Sturmian bounds for H₁₅¹⁴⁺ as a capped heptagonal antiprism

Nuclei 1–7 (charge 1) are at height z = 0.48, 0.92 from the z axis, at azimuths 0°, 360/7°, …, 2160/7°; nuclei 8–14 (charge 1) are at height z = −0.48, 0.92 from the z axis, at azimuths 180/7°, 540/7°, …, 2340/7°; nucleus 15 (charge 1) is at (0,0,1.12). They are held fixed. An electron in ℝ³, at distances r₁, …, r₁₅ from them, has H = −½Δ − 1/r₁ − … − 1/r₁₅ in atomic units. We enclose its ground energy E.

Bounds are rounded outwards (lower ones down, upper ones up), and the ratios Mv/v up for E's lower bound and down for its upper one. Gaps and percentages of −E come from the printed bounds.

The point group C₇v makes the sites within {1–7} and {8–14} equivalent. The table gives the distances Rᵢⱼ, the potential of the other charges Zⱼ, and ⟨H⟩ (rounded up) in each nucleus's own 1s orbital. Distances, overlaps and matrices are shown rounded, but used unrounded.
site | to 1–7 | to 8–14 | to 15 | Σ Zⱼ/Rᵢⱼ | 1s energy
1 | 0.798 (×2), 1.44 (×2), 1.79 (×2) | 1.04 (×2), 1.50 (×2), 1.92 (×2), 2.08 | 1.12 | 10.7 | −9.04
8 | 1.04 (×2), 1.50 (×2), 1.92 (×2), 2.08 | 0.798 (×2), 1.44 (×2), 1.79 (×2) | 1.85 | 10.3 | −8.86
15 | 1.12 (×7) | 1.85 (×7) | – | 10.0 | −8.86
Site 1 gives E ≤ −9.04, and merging all 15 units of charge gives E ≥ −112.5.

In the inner product of −½Δ + k²/2, k/rᵢ = Σₙ Pᵢₙ/n, where Pᵢₙ projects on the n² Sturmians of shell n about site i (hydrogen orbitals, all with exponent k). So H ≥ −k²/2 exactly when K = Σ ZᵢPᵢₙ/n is at most k (Birman–Schwinger). Past shell N, replacing 1/n by 1/(N+1) raises K and gives a lower bound on E, while replacing it by 0 gives an upper bound. As Σₙ Pᵢₙ = 1, either leaves a finite matrix.

For N = 1, K ≤ 7.5 + ½Σ ZᵢPᵢ₁, and that sum's nonzero eigenvalues are those of Mᵢⱼ = S(Rᵢⱼ)Zⱼ, with the overlap S(R) = (1+kR)e^(−kR). For a positive v, the top one lies between the least and greatest (Mv)ᵢ/vᵢ (Collatz–Wielandt). At k = 8.1, S(0.798) = 0.012, S(1.04) = 0.0020, S(1.12) = 0.0012 and the rest are under 0.0005. Here are M, with its columns summed over equivalent sites, and a v:
M | 1–7 | 8–14 | 15 | v | Mv/v
1 | 1.023 | 0.004 | 0.001 | 1 | 1.029
8 | 0.004 | 1.023 | <0.001 | 1 | 1.028
15 | 0.008 | <0.001 | 1 | 1 | 1.009
So K ≤ 7.5 + 1.029/2 ≤ 8.1, and E ≥ −32.805.
For the upper bound, K ≥ Σ ZᵢPᵢ₁. At k = 2.7, S(0.798) = 0.366, S(1.04) = 0.228, S(1.12) = 0.195, S(1.44) = 0.100, S(1.50) = 0.089, S(1.79) = 0.046, S(1.85) = 0.041, S(1.92) = 0.035 and S(2.08) = 0.024. Here are M, with its columns summed over equivalent sites, and a v:
M | 1–7 | 8–14 | 15 | v | Mv/v
1 | 2.024 | 0.728 | 0.195 | 4 | 2.716
8 | 0.728 | 2.024 | 0.041 | 3 | 3.035
15 | 1.367 | 0.287 | 1 | 3 | 3.109
So K reaches 2.716 ≥ 2.7, and E ≤ −3.645.

More shells, with k tuned, give these bounds in interval arithmetic. Only functions invariant under C₇v are needed, as the ground state is positive.
N | functions | tail 15/(N+1) | lower | upper | gap/(−E) | time
1 | 3 | 15/2 | −32.2 | −3.8 | 227% | 30 ms
2 | 11 | 5 | −17.1 | −6.6 | 84% | 40 ms
3 | 26 | 15/4 | −13.4 | −9.2 | 34% | 30 ms
4 | 50 | 3 | −12.7 | −11.2 | 12% | 30 ms
6 | 133 | 15/7 | −12.504 | −12.429 | 0.60% | 60 ms
8 | 277 | 5/3 | −12.493 | −12.473 | 0.16% | 0.1 s
12 | 821 | 15/13 | −12.4878 | −12.4822 | 0.045% | 1.3 s
16 | 1816 | 15/17 | −12.4867 | −12.4843 | 0.019% | 4.6 s
From N = 8 to 16 the gap falls like N^−3.1. The upper bound passes site 1's −9.04 by N = 3. An uncertified Ritz calculation in 486 Gaussians gives −12.4848.

A cut only misprices the weight beyond it. Here, uncertified, are the N = 16 trial state's weights ⟨Pᵢₙ⟩ in percent, the Gaussians' ⟨1/rᵢ⟩ = −∂E/∂Zᵢ, and the same derivative of the N = 2 lower bound.
site | n=1 | 2 | 3 | 4 | 5 | 6 | n>6 | ⟨1/rᵢ⟩ | at N=2
1 | 5.6 | 18.0 | 29.7 | 27.1 | 14.2 | 4.2 | 1.2 | 0.980 | 2.02
8 | 3.6 | 13.5 | 26.7 | 29.6 | 18.7 | 6.3 | 1.6 | 0.888 | 1.95
15 | 3.9 | 15.6 | 31.4 | 31.1 | 14.2 | 2.9 | 0.9 | 0.936 | 1.81
So ⟨−½Δ⟩ ≈ −12.48 + 7×0.980 + 7×0.888 + 0.936 ≈ 1.5. Cutting only some sites from 12 shells to 2 drops the lower bound from −12.49 to −14.31 for {8–14} (15% of −E), −13.85 for {1–7} (11%) and −12.65 for {15} (1.3%).

Multiplying every length by t, at N = 12, with the nuclear repulsion U ≥ 78.56/t:
t | E | gap/(−E) | E + U at least
0.25 | [−37.7482, −37.7441] | 0.011% | 276
0.5 | [−22.4043, −22.3997] | 0.021% | 134
0.75 | [−16.0132, −16.0082] | 0.031% | 88.7
1 | [−12.4878, −12.4822] | 0.045% | 66.0
1.25 | [−10.2475, −10.2412] | 0.062% | 52.6
1.5 | [−8.6957, −8.6887] | 0.081% | 43.6
2 | [−6.6841, −6.6751] | 0.13% | 32.5
E rises with t (Lieb–Simon), so each row's lower bound holds out to the next, starting from −112.5 at t = 0. That keeps E + U above hydrogen's −0.5 for all t ≤ 2.